A ground-state bootstrap for a spin-½ chain with XXZ, ZXX, XZX, XZ and ZX terms

Each site n ∈ ℤ has a spin ½, with Pauli matrices Xₙ, Yₙ, Zₙ, and

H = Σₙ [XₙXₙ₊₁Zₙ₊₂ + ZₙXₙ₊₁Xₙ₊₂ − 0.5 XₙZₙ₊₁Xₙ₊₂ − 2 (XₙZₙ₊₁ + ZₙXₙ₊₁)].

Without a trial state, bound ⟨Zₙ⟩ and the energy per site, e, in every translation-invariant ground state.

Bounds are rounded outwards (lower ones down, upper ones up). Widths and percentages come from the printed bounds.

A ground state is stationary and no local operator A can lower its energy, so ⟨[H, A]⟩ = 0 and ⟨A†[H, A]⟩ ≥ 0. Here

[H, Xₙ] = 2i(−2Xₙ₋₁Yₙ − 2YₙXₙ₊₁ + Xₙ₋₂Xₙ₋₁Yₙ − 0.5Xₙ₋₁YₙXₙ₊₁ + YₙXₙ₊₁Xₙ₊₂),
[H, Yₙ] = 2i(2Xₙ₋₁Xₙ − 2Zₙ₋₁Zₙ + 2XₙXₙ₊₁ − 2ZₙZₙ₊₁ − Xₙ₋₂Xₙ₋₁Xₙ − 0.5Xₙ₋₂Zₙ₋₁Zₙ + Zₙ₋₂Xₙ₋₁Zₙ + 0.5Xₙ₋₁XₙXₙ₊₁ + Xₙ₋₁ZₙZₙ₊₁ + Zₙ₋₁ZₙXₙ₊₁ − XₙXₙ₊₁Xₙ₊₂ + ZₙXₙ₊₁Zₙ₊₂ − 0.5ZₙZₙ₊₁Xₙ₊₂),
[H, Zₙ] = 2i(2Zₙ₋₁Yₙ + 2YₙZₙ₊₁ + 0.5Xₙ₋₂Zₙ₋₁Yₙ − Zₙ₋₂Xₙ₋₁Yₙ − Xₙ₋₁YₙZₙ₊₁ − Zₙ₋₁YₙXₙ₊₁ − YₙXₙ₊₁Zₙ₊₂ + 0.5YₙZₙ₊₁Xₙ₊₂).

A semidefinite program over locally translation-invariant density matrices on four spins gives only ⟨Zₙ⟩ ≥ −1. Each line adds one equation, or the real part of one inequality, rescaled and with its strings translated to the origin. It was picked for its gain and brevity, from up to 12 violated ones tried at that step. Its value at the previous optimum and the program's new bound follow. Any last steps that gained almost nothing are left out.
- A = Y₁ − iZ₁: ⟨16Z₁ + 10X₁Z₂ + 10Z₁X₂ − 4X₁Z₃ − 4Z₁X₃ − 10X₁X₂Z₃ + 5X₁Z₂X₃ − 10Z₁X₂X₃⟩ ≥ 0 (was −16.00), and now ⟨Zₙ⟩ ≥ −0.735.
- A = Z₁Y₂: ⟨4Z₁ − 2Z₁X₂ + X₁Z₃ − 4Z₁X₂X₃ − 4Z₁Y₂Y₃ + 4Z₁Z₂Z₃ − X₁Z₂Y₃Y₄ + 2Z₁X₂X₃X₄ + 2Z₁X₂Y₃Y₄ − 2Z₁Z₂X₃Z₄ + Z₁Z₂Z₃X₄⟩ = 0 (was −3.37), and now ⟨Zₙ⟩ ≥ −0.648.
- A = X₁ + X₂ + X₁X₂: ⟨8Z₁ + 9X₁Z₂ + 9Z₁X₂ − 2X₁Z₃ − 2Z₁X₃ − 4X₁X₂Z₃ + 10X₁Z₂X₃ − 4Z₁X₂X₃ − 2X₁X₂Z₃X₄ − 2X₁Z₂X₃X₄⟩ ≥ 0 (was −0.84), and now ⟨Zₙ⟩ ≥ −0.644.
- A = Y₁: ⟨8X₁X₂ − 8Z₁Z₂ − 3X₁X₂X₃ + X₁Z₂Z₃ + 4Z₁X₂Z₃ + Z₁Z₂X₃⟩ = 0 (was −0.81), and now ⟨Zₙ⟩ ≥ −0.640.

Starting afresh from ⟨Zₙ⟩ ≤ 1:
- A = Y₁Z₂: ⟨4Z₁ − 2X₁Z₂ + Z₁X₃ − 4X₁X₂Z₃ − 4Y₁Y₂Z₃ + 4Z₁Z₂Z₃ + 2X₁X₂X₃Z₄ + X₁Z₂Z₃Z₄ + 2Y₁Y₂X₃Z₄ − Y₁Y₂Z₃X₄ − 2Z₁X₂Z₃Z₄⟩ = 0 (was 8.00), and now ⟨Zₙ⟩ ≤ 0.717.
- A = Y₁: ⟨8X₁X₂ − 8Z₁Z₂ − 3X₁X₂X₃ + X₁Z₂Z₃ + 4Z₁X₂Z₃ + Z₁Z₂X₃⟩ = 0 (was 1.25), and now ⟨Zₙ⟩ ≤ 0.698.
- A = Y₁X₂: ⟨4X₁ + X₁X₂ + 2Z₁Z₂ − 2X₁X₃ + 2Z₁Z₃ + 4X₁X₂X₃ − 4Y₁Y₂X₃ − 4Z₁Z₂X₃ − 2X₁X₂X₃X₄ − X₁Z₂Z₃X₄ + 2Y₁Y₂X₃X₄ + 2Z₁X₂Z₃X₄⟩ = 0 (was 0.98), and now ⟨Zₙ⟩ ≤ 0.693.

Starting afresh from e ≤ 2.970:
- A = Y₁ + Y₂: ⟨12X₁Z₂ + 12Z₁X₂ − 5X₁X₂Z₃ − X₁Z₂X₃ − 5Z₁X₂X₃ + 4Z₁Z₂Z₃⟩ ≥ 0 (was −19.55), and now e ≤ 0.969.
- A = 2Z₁ − iY₁Z₂: ⟨4X₁ + 28X₁Z₂ + 20Z₁X₂ − 16Z₁Z₃ − 22X₁X₂Z₃ + 11X₁Z₂X₃ − 18Z₁X₂X₃ − 4X₁Z₂Z₄ + 8Z₁X₂Z₄⟩ ≥ 16 (was −31.60), and now e ≤ 0.245.
- A = 2X₁ + iY₁X₂: ⟨2X₁ + 10X₁Z₂ + 14Z₁X₂ − 8X₁X₃ − 6X₁X₂Z₃ + 3X₁Z₂X₃ − 8Z₁X₂X₃ + 4X₁X₂X₄⟩ ≥ 8 (was −1.07), and now e ≤ 0.014.

The state may be averaged over complex conjugation and over the Pauli strings that commute with H, which settles many equations. With the remaining ones that fit the window (for single strings A within it), and the inequalities of all A on k adjacent spins, the bounds are as follows. Widths are those of e, relative to the estimate |e| ≈ 2.91521 from the trial state below.

spins | k | equations | ⟨Zₙ⟩ | e | width / |e| | time
3 | 1 | 1 | −0.682 to 0.800 | −3.363 to 0.001 | 115% | 0.04 s
4 | 2 | 5 | −0.584 to 0.676 | −2.970 to −1.076 | 65% | 0.1 s
5 | 3 | 22 | −0.537 to 0.541 | −2.950 to −1.779 | 40% | 2 s
6 | 3 | 92 | −0.524 to 0.474 | −2.921 to −1.950 | 33% | 32 s

A matrix-product state of bond dimension 32 has ⟨Zₙ⟩ = −0.5163 and proves e ≤ −2.91521. On five spins:

conditions | ⟨Zₙ⟩
equations only | −0.629 to 0.629
equations, k = 1 | −0.571 to 0.629
equations, k = 2 | −0.550 to 0.604
equations, k = 3 | −0.537 to 0.541
e ≤ −2.91521 only | −0.570 to −0.234
equations, k = 3, e ≤ −2.91521 | −0.526 to −0.316

The interval from commutators, of width 1.078, is 3.2 times wider than the one from the trial energy, of width 0.336. On five spins positivity alone gives e ≥ −2.950, and commutators add nothing to these digits. Without a trial state, the best bounds are −0.524 ≤ ⟨Zₙ⟩ ≤ 0.474 and −2.921 ≤ e ≤ −1.950. They come from the first table's row for six spins. The programs' certificates are not printed.